Casimir bounds for spins 1/2 and 5/2 on a singly bridged pair of triangles

Sites 1, 2, 5, 6 have spin s = 1/2; sites 3, 4 have spin s = 5/2. H = Σ J Sᵢ·Sⱼ over 7 bonds:
J = 4 on 1–2, 1–3, 2–3, 4–5, 4–6, 5–6
J = −1 on 3–4
Bound E₀, the lowest of its 576 energies, by splitting H into solvable pieces.

Bounds are rounded outwards (lower ones down, upper ones up). Gaps, the slack and its shares come from the printed numbers.

If H is a sum of pieces, E₀ is at least the sum of their lowest eigenvalues. S(A) sums the spins on the sites A, so S(A)² = Σ s(s+1) + 2Σ Sᵢ·Sⱼ. Two such spins of sizes a and b, coupled to c (written a ⊗ b → c), have S(A)·S(B) = [c(c+1) − a(a+1) − b(b+1)]/2. Images are under the 8 symmetries generated by (5 6), (1 2) and (1 5)(2 6)(3 4).

Minimizing each bond, E₀ ≥ −2×4×(1/2)×(1/2 + 1) − 4×4×(1/2)×(5/2 + 1) − (5/2)×(5/2) = −40.25. That would need S₁·S(2,3) = −0.75 − 1.75 = −2.5, below its minimum −2.

A star is a site with some of its neighbours. A linear program shares the couplings among stars:
  2 S₁·S(2,3) ≥ −2×(1/2)×(3 + 1) = −4; likewise S₂·S(1,3), S₅·S(4,6) and S₆·S(4,5)
  2 S₃·S(1,2) ≥ −2×1×(5/2 + 1) = −7; likewise S₄·S(5,6)
  −S₃·S₄ ≥ −(5/2)×(5/2) = −6.25
Pairs in several pieces get their full J: 2×2 = 4 on 1–2, 1–3 (and pairs equivalent by symmetry). So E₀ ≥ −4×4 − 2×7 − 6.25 = −36.25. No weights do better: ⟨Sᵢ·Sⱼ⟩ = −0.25 on 1–2, 5–6; −1.75 on 1–3, 2–3, 4–5, 4–6; 6.25 on 3–4 obeys all such inequalities at this energy. But it makes S(1,2,3)² = 10.25 + 2×(−0.25 − 2×1.75) = 2.75, below its minimum 3.75.

Adding triangles:
  2 S(1,2,3)² ≥ 2×(3/2)×(5/2) = 7.5; likewise S(4,5,6)²
  −S₃·S₄ ≥ −(5/2)×(5/2) = −6.25
Subtract the squares' s(s+1) terms, 8×0.75 + 4×8.75 = 41. So E₀ ≥ 2×7.5 − 6.25 − 41 = −32.25.

Any state's mean energy bounds E₀ from above. A collinear state with 3, 4 down frustrates 1–2, 5–6 and gives −6.25 − 4×5 + 2×1 = −24.25. In a coupled state Sᵢ acts as gᵢS(A) (projection theorem), with g = 1 at first. Joining A to B adds the energy K times the product S(A)·S(B), where K = Σ J gᵢgⱼ over the bonds between them:
  Align S(1,2) to 1: g = 1/2, inner bonds 4×0.25 = 1.
  Align S(5,6) to 1: g = 1/2, inner bonds 4×0.25 = 1.
  S(1,2) with S₃, 1 ⊗ 5/2 → 3/2: product (3.75 − 2 − 8.75)/2 = −3.5, K = 2×4×(1/2) = 4, energy −14; g scales by (2 − 3.5)/3.75 = −2/5 and 7/5.
  S₄ with S(5,6), 5/2 ⊗ 1 → 3/2: product (3.75 − 8.75 − 2)/2 = −3.5, K = 2×4×(1/2) = 4, energy −14; g scales by (8.75 − 3.5)/3.75 = 7/5 and −2/5.
  S(1,2,3) with S(4,5,6), 3/2 ⊗ 3/2 → 3: product (12 − 3.75 − 3.75)/2 = 2.25, K = −1×(7/5)×(7/5) = −1.96, energy −4.41.
So E₀ ≤ 2×1 − 2×14 − 4.41 = −30.41, with S = 3.

method | certified E₀ | relative gap to −31.011
7 bonds | ≥ −40.250 | 30%
+ 12 stars | ≥ −36.250 | 17%
+ 2 triangles | ≥ −32.250 | 4.0%
+ mixtures of S(A)², S(B)², S(A)·S(B) (<0.1 s) | ≥ −32.250 | 4.0%
SDP, ⟨O†O⟩ ≥ 0 for O linear in the spins (5 moments, <0.1 s) | ≥ −43.738 | 41%
SDP, O quadratic (22 moments, <0.1 s) | ≥ −31.028 | 0.055%
collinear | ≤ −24.250 | 22%
coupled | ≤ −30.410 | 1.9%
diagonalization (blocks ≤ 16, <0.1 s) | −31.012 to −31.011 | 0

Uncertified ⟨Sᵢ·Sⱼ⟩, averaged over images, in the ground state (coupled state in brackets): 0.25 (0.25) on 1–2, −1.72 (−1.75) on 1–3, 5.41 (4.41) on 3–4. The last split's slack, −31.011 + 32.25 = 1.239, divides among its pieces by how far their means in that state (from unrounded correlations) exceed their minima:
piece | mean | minimum | share with images
−S₃·S₄ | −5.414 | −6.25 | 67%
2 S(1,2,3)² | 7.70 | 7.5 | 32%
Rounding makes the shares total 99%.

Diagonalization finds S = 3 for the ground state. It puts other total spins, led by 2, above −25.180, so at least 5.831 higher.